The Hartree–Fock weight in AsO, from energy moments

AsO has a bond of 1.63 Å, with z pointing from As to O. Ĥ is the Coulomb Hamiltonian of 11 electrons (30 more are frozen) in 8 orbitals: 7σ² 8σ² 4π⁴ 9σ² 5π¹ of Hartree–Fock (ROHF) in cc-pVTZ, and the 2 virtual combinations closest to the STO-3G space. Its rounded integrals define a finite-basis problem, not the continuum one. Energies are in mEh, with totals counted from E(ROHF) = −2309.081 Eh. The spin-averaged Fock levels are 7σ −1280 (79% on O), 8σ −722 (65% on As), 4π −511/−472, 9σ −498 (51% on O), 5π −137/76 and 10σ 398 (66% on As). Percentages are uncertified weights of orbitals on atoms and, below, of vectors in excitations i → a of the ROHF determinant (only the largest are listed).

ψ is the lowest of 252 ²B₁ states (in C₂v), with energy E₀. Bound w = |⟨Φ|ψ⟩|², for the ROHF determinant Φ, from its Lanczos coefficients a_k (diagonal) and b_k, which encode its energy moments, and a sharp floor under the second level. Bounds are rounded outwards. Widths are taken from the printed bounds; other table entries, intermediate steps and diagnostics use unrounded values.

As exceptions, (V/D)², the share of the variance and the share of the slack come from the printed numbers.

The second ²B₁ level (91% 4π → 5π), rounded down, is β = 90. A verified Cholesky factorization of Ĥ − β plus a rank-one term proves that only ψ lies below it (this step needs the whole matrix, and is not timed below). So w is Φ's whole weight below 90. These are the heaviest excitations in ψ, each with the norm V and mean energy D of its part of ĤΦ, and the first-order weight (V/D)² (all uncertified):
excitation | coupling V | energy D | (V/D)² | weight in ψ
4π² → 5π² | 155 | 823 | 0.035 | 0.035
4π 9σ → 5π 10σ | 180 | 1091 | 0.027 | 0.018
4π → 5π | 7 | 168 | 0.0017 | 0.015
9σ² → 10σ² | 97 | 1171 | 0.0069 | 0.0035
7σ 4π → 5π 10σ | 110 | 1858 | 0.0035 | 0.0027

Their V² make up 75% of the variance, b₁² = 321.74². With a₁ = 0, Cantelli's inequality gives w ≥ 90²/(90² + 321.74²) ≈ 0.072. Next, a₂ = 1574.68, so the Ritz values are 787.34 ∓ √(787.34² + 321.74²) = −63.20 and 1637.88. As E₀ is below the first, averaging (Ĥ − 1637.88)² in Φ gives w ≤ (321.74² + 1637.88²)/1701.08² ≈ 0.963 (Gauss). For the other side, the pivots of the Lanczos matrix minus β start from d₁ = −90, with d₂ = 1574.68 − 90 + 321.74²/90 = 2634.9. Closing the chain with a* = β + b₂²/d₂ = 90 + 845.08²/2634.9 = 361.0 makes β an eigenvalue, with the levels −202.7, 90 and 2048.4 (Gauss–Radau) and the lowest eigenvector (1, −0.6301, 0.9445). No spectrum with these moments has less weight below β (Chebyshev–Markov–Stieltjes), so w ≥ 1/(1 + 0.6301² + 0.9445²) ≈ 0.436.

Repeating this for 10 steps (1 ms to find a_k and b_k), the lowest levels also enclose E₀ (Lehmann, Ritz). The last column uses the uncertified w = 0.91210:
k | a_k | b_k | d_k | a* | E₀ ≥ | E₀ ≤ | w ≥ | w ≤ | width/(1 − w)
1 | 0 | 322 | −90 | −1060 | −1150.2 | 0 | 0.072 | 1 | 11
2 | 1575 | 845 | 2635 | 361 | −202.8 | −63.2 | 0.436 | 0.963 | 6.0
3 | 2587 | 1295 | 2226 | 844 | −111.6 | −74.9 | 0.716 | 0.944 | 2.6
4 | 2985 | 1494 | 2141 | 1132 | −91.5 | −78.6 | 0.834 | 0.934 | 1.1
5 | 2900 | 1590 | 1768 | 1521 | −86.3 | −80.4 | 0.873 | 0.927 | 0.61
6 | 3226 | 1371 | 1706 | 1192 | −84.1 | −81.4 | 0.893 | 0.922 | 0.33
7 | 2605 | 1405 | 1413 | 1487 | −83.3 | −81.9 | 0.901 | 0.918 | 0.19
8 | 3260 | 1442 | 1773 | 1263 | −82.86 | −82.26 | 0.9064 | 0.9148 | 0.096
9 | 2798 | 1257 | 1535 | 1120 | −82.66 | −82.39 | 0.9092 | 0.9135 | 0.049
10 | 2756 | 1329 | 1636 | 1171 | −82.56 | −82.44 | 0.9107 | 0.9128 | 0.024

At k = 3, 86% of the slack is in the lower bound, whose spectrum puts 0.24 at 90. The true second level has 0.00013, and the heaviest excited levels have 0.0057 at 124 (92% 4π → 5π), 0.020 at 231 (72% 4π → 5π) and 0.0052 at 515 (67% 4π² → 5π²), uncertified. Lowering β to 4 or −48 would leave w ≥ 0.403 or 0.060. Knowing E₀ = −82.48 would give Eckart's w ≥ 90/172.48 ≈ 0.521, and Gordon's w ≤ 1/(1 + (82.48/321.74)²) ≈ 0.939, and then [0.836, 0.926] at k = 2, [0.887, 0.920] at k = 3 and [0.901, 0.916] at k = 4.

Varying As–O, with new orbitals each time:
As–O | b₁ | a₂ | b₂ | β | w ≥ (Cantelli) | w at k = 2 | w later | heaviest excitation
1.40 Å | 290 | 1780 | 896 | 201 | 0.324 | [0.729, 0.976] | [0.9464, 0.9502] at k = 7 | 2.2% 4π² → 5π²
1.63 Å | 322 | 1575 | 845 | 90 | 0.072 | [0.436, 0.963] | [0.9092, 0.9135] at k = 9 | 3.5% 4π² → 5π²
1.90 Å | 343 | 1328 | 787 | −9 | none | [0.102, 0.945] | [0.8322, 0.8364] at k = 12 | 5.4% 4π² → 5π²
2.60 Å | 400 | 983 | 681 | −153 | none | [0, 0.888] | [0.5716, 0.5749] at k = 19 | 14% 4π² → 5π²

So w falls at each step from 1.40 Å to 2.60 Å.